Order of two Bloch levels at Y in an orthorhombic lattice with space group Pca2₁

A particle in the infinite continuum has H = −∇² + V, with

V = −0.5 C₁ + 0.4 C₂ − 0.5 C₃ − 0.8 C₄
C₁ = cos y
C₂ = sin 2z
C₃ = sin x sin y
C₄ = cos x sin y sin z

The coordinates are the phases bᵢ·r of the cell's reciprocal basis, so ∇² = ∂x² + 1.5∂y² + 0.5∂z², with energies in units of ħ²b₁²/2m. Reciprocal vectors G = (h, j, l) have integer entries, and |G|² = h² + 1.5j² + 0.5l².

At Bloch vector k = (0, 1/2, 0), sector A is even under (x, y, z) → (−x + π, y, z + π) and (−x, −y, z + π). Sector B is even under (−x + π, y, z + π), and odd under (x + π, −y, z). Bound their lowest levels, E_A and E_B, and Δ = E_B − E_A.

Bounds are rounded outwards (lower ones down, upper ones up). Percentages and bounds on Δ come from the printed numbers.

Term by term V ≥ −(0.5×1 + 0.4×1 + 0.5×1 + 0.8×1) = −2.2, and subdividing the cell proves V ≥ v = −1.35.

Sector A has symmetrized waves of kinetic energy 0.375, 1.375, 1.875, …, of which 15 are needed.

function | kinetic energy t | mean square
f₁ = cos(y/2) | 0.375 | 1/2
f₂ = sin x sin(y/2) | 1.375 | 1/4
f₃ = cos x sin(y/2) sin z | 1.875 | 1/8
f₄ = cos x sin(y/2) cos z | 1.875 | 1/8
f₅ = cos(y/2) sin 2z | 2.375 | 1/4
f₆ = sin x sin(y/2) sin 2z | 3.375 | 1/8
f₇ = cos(3y/2) | 3.375 | 1/2
f₈ = sin x sin(3y/2) | 4.375 | 1/4
f₉ = cos x sin(3y/2) sin z | 4.875 | 1/8
f₁₀ = cos x sin(3y/2) cos z | 4.875 | 1/8
f₁₁ = cos(3y/2) sin 2z | 5.375 | 1/4
f₁₂ = cos x sin(y/2) cos 3z | 5.875 | 1/8
f₁₃ = sin x sin(3y/2) sin 2z | 6.375 | 1/8
f₁₄ = cos(y/2) cos 4z | 8.375 | 1/4
f₁₅ = cos x sin(3y/2) cos 3z | 8.875 | 1/8

C₁f₁ = (1/2) f₁ + (1/2) f₇
C₂f₁ = f₅
C₃f₁ = (1/2) f₂ + (1/2) f₈
C₄f₁ = (1/2) f₃ + (1/2) f₉
Vf₁ = −0.25 f₁ − 0.25 f₂ − 0.4 f₃ + 0.4 f₅ − 0.25 f₇ − 0.25 f₈ − 0.4 f₉
C₁f₅ = (1/2) f₅ + (1/2) f₁₁
C₂f₅ = (1/2) f₁ − (1/2) f₁₄
C₃f₅ = (1/2) f₆ + (1/2) f₁₃
C₄f₅ = (1/4) f₄ + (1/4) f₁₀ − (1/4) f₁₂ − (1/4) f₁₅
Vf₅ = 0.2 f₁ − 0.2 f₄ − 0.25 f₅ − 0.25 f₆ − 0.2 f₁₀ − 0.25 f₁₁ + 0.2 f₁₂ − 0.25 f₁₃ − 0.2 f₁₄ + 0.2 f₁₅

So f₁ has energy θ = 0.375 − 0.25 = 0.125, and squared couplings (after normalization) w₂ = 0.25²/2 = 0.03125, w₃ = 0.4²/4 = 0.04, w₅ = 0.4²/2 = 0.08, w₇ = 0.25² = 0.0625, w₈ = 0.25²/2 = 0.03125 and w₉ = 0.4²/4 = 0.04. Orthogonal to f₁ and f₅, H ≥ t + v ≥ 1.375 − 1.35 = 0.025. So E = −0.175 is a lower bound if the Schur complement of H − E on f₁ and f₅ is nonnegative. Each other function lowers that by at most the product of its couplings over t + v − E, which leaves 1/2 × [[a, b], [b, c]], with
a = 0.3 − 0.03125/0.2 − 0.04/0.7 − 0.0625/2.2 − 0.03125/3.2 − 0.04/3.7 ≥ 0.0376
c = 1.15 − 0.01/0.7 − 0.015625/2.2 − 0.01/3.7 − 0.03125/4.2 − 0.01/4.7 − 0.015625/5.2 − 0.02/7.2 − 0.01/7.7 ≥ 1.1092
b = 0.2
As a > 0 and ac ≥ b², E_A ≥ −0.175. From above, f₁ + u f₅ has energy (0.125 + 0.4 u + 1.0625 u²)/(1 + 0.5 u²), and u = −0.2 gives E_A ≤ 0.086.

Sector B starts at t = 0.375, 1.375, 1.875, …, of which 15 are needed.

function | t | mean square
g₁ = sin(y/2) | 0.375 | 1/2
g₂ = sin x cos(y/2) | 1.375 | 1/4
g₃ = cos x cos(y/2) cos z | 1.875 | 1/8
g₄ = cos x cos(y/2) sin z | 1.875 | 1/8
g₅ = sin(y/2) sin 2z | 2.375 | 1/4
g₆ = sin x cos(y/2) sin 2z | 3.375 | 1/8
g₇ = sin(3y/2) | 3.375 | 1/2
g₈ = sin x cos(3y/2) | 4.375 | 1/4
g₉ = cos x cos(3y/2) cos z | 4.875 | 1/8
g₁₀ = cos x cos(3y/2) sin z | 4.875 | 1/8
g₁₁ = sin(3y/2) sin 2z | 5.375 | 1/4
g₁₂ = cos x cos(y/2) cos 3z | 5.875 | 1/8
g₁₃ = sin x cos(3y/2) sin 2z | 6.375 | 1/8
g₁₄ = sin(y/2) cos 4z | 8.375 | 1/4
g₁₅ = cos x cos(3y/2) cos 3z | 8.875 | 1/8

C₁g₁ = −(1/2) g₁ + (1/2) g₇
C₂g₁ = g₅
C₃g₁ = (1/2) g₂ − (1/2) g₈
C₄g₁ = (1/2) g₄ − (1/2) g₁₀
Vg₁ = 0.25 g₁ − 0.25 g₂ − 0.4 g₄ + 0.4 g₅ − 0.25 g₇ + 0.25 g₈ + 0.4 g₁₀
C₁g₅ = −(1/2) g₅ + (1/2) g₁₁
C₂g₅ = (1/2) g₁ − (1/2) g₁₄
C₃g₅ = (1/2) g₆ − (1/2) g₁₃
C₄g₅ = (1/4) g₃ − (1/4) g₉ − (1/4) g₁₂ + (1/4) g₁₅
Vg₅ = 0.2 g₁ − 0.2 g₃ + 0.25 g₅ − 0.25 g₆ + 0.2 g₉ − 0.25 g₁₁ + 0.2 g₁₂ + 0.25 g₁₃ − 0.2 g₁₄ − 0.2 g₁₅

Here θ = 0.375 + 0.25 = 0.625, and w₂ = 0.25²/2 = 0.03125, w₄ = 0.4²/4 = 0.04, w₅ = 0.4²/2 = 0.08, w₇ = 0.25² = 0.0625, w₈ = 0.25²/2 = 0.03125 and w₁₀ = 0.4²/4 = 0.04. Keeping g₁ and g₅, with E = −0.037 below 1.375 − 1.35:
a = 0.662 − 0.03125/0.062 − 0.04/0.562 − 0.0625/2.062 − 0.03125/3.062 − 0.04/3.562 ≥ 0.035
c = 1.331 − 0.01/0.562 − 0.015625/2.062 − 0.01/3.562 − 0.03125/4.062 − 0.01/4.562 − 0.015625/5.062 − 0.02/7.062 − 0.01/7.562 ≥ 1.2856
b = 0.2
As a > 0 and ac ≥ b², E_B ≥ −0.037. From above, g₁ + u g₅ has energy (0.625 + 0.4 u + 1.3125 u²)/(1 + 0.5 u²), and u = −0.2 gives E_B ≤ 0.586.

So far −0.123 ≤ Δ ≤ 0.761, which leaves the order open. Now let P project on a sector's n functions of least kinetic energy, listed above or not. Ritz's upper bound ignores the rest. Schur's lower bound keeps the couplings to them, but lowers V to −1.35 among them. Aronszajn's lowers W = V + 1.35 ≥ 0 to WP(PWP)⁻¹PW, and also bounds the second level, which Temple's inequality needs.

sector | n | Ritz (upper) | Schur | Aronszajn | Temple | (upper − best lower)/splitting | time
A | 1 | 0.13 | −0.20 | −0.15 | −16.79 | 64% | 4 ms
A | 4 | 0.09 | −0.04 | −0.03 | −0.15 | 27% | 4 ms
A | 9 | 0.033 | 0.004 | 0.005 | −0.032 | 6.4% | 5 ms
A | 23 | 0.01235 | 0.01186 | 0.01187 | 0.00990 | 0.11% | 7 ms
A | 51 | 0.011950 | 0.011930 | 0.011930 | 0.011792 | 0.0046% | 12 ms
A | 116 | 0.01193178 | 0.01193172 | 0.01193172 | 0.01193108 | 1.4×10⁻⁵% | 33 ms
B | 1 | 0.63 | −0.05 | −0.02 | no bound | 149% | 4 ms
B | 4 | 0.54 | 0.34 | 0.36 | 0.05 | 41% | 5 ms
B | 9 | 0.461 | 0.445 | 0.445 | 0.378 | 3.7% | 5 ms
B | 23 | 0.4503 | 0.4489 | 0.4489 | 0.4370 | 0.32% | 7 ms
B | 51 | 0.4491422 | 0.4491325 | 0.4491327 | 0.4489620 | 0.0022% | 13 ms
B | 116 | 0.44913350 | 0.44913343 | 0.44913343 | 0.44913155 | 1.6×10⁻⁵% | 32 ms

Hence 0.43720165 ≤ Δ ≤ 0.43720178, and A is lower. Among all the levels at this k (uncertified), E_A is band 1 and E_B is band 3.

First-order perturbation theory gives Δ = 0.5. Second order gives 0.125 − 0.03125/1 − 0.04/1.5 − 0.08/2 − 0.0625/3 − 0.03125/4 − 0.04/4.5 ≈ −0.0105 for A, which is provably too low, by about 5.1% of |Δ|. For B it gives 0.625 − 0.03125/1 − 0.04/1.5 − 0.08/2 − 0.0625/3 − 0.03125/4 − 0.04/4.5 ≈ 0.4895, which is provably too high, by about 9.2% of |Δ|.

Against E_B ≈ 0.44913, at n = 9 the Ritz value, 0.46012, is 0.01099 too high and the Schur bound, 0.44516, is 0.00397 too low. The omitted part of the state has mean kinetic energy 5.1 and mean potential −0.2 (uncertified), where the bound assumes −1.35. Giving every omitted function the least of their kinetic energies, 4.375, makes the Schur bound 0.44064, which multiplies its error by 2.1. Using the floor −2.2 instead makes the Schur bound 0.43951, which multiplies its error by 2.4.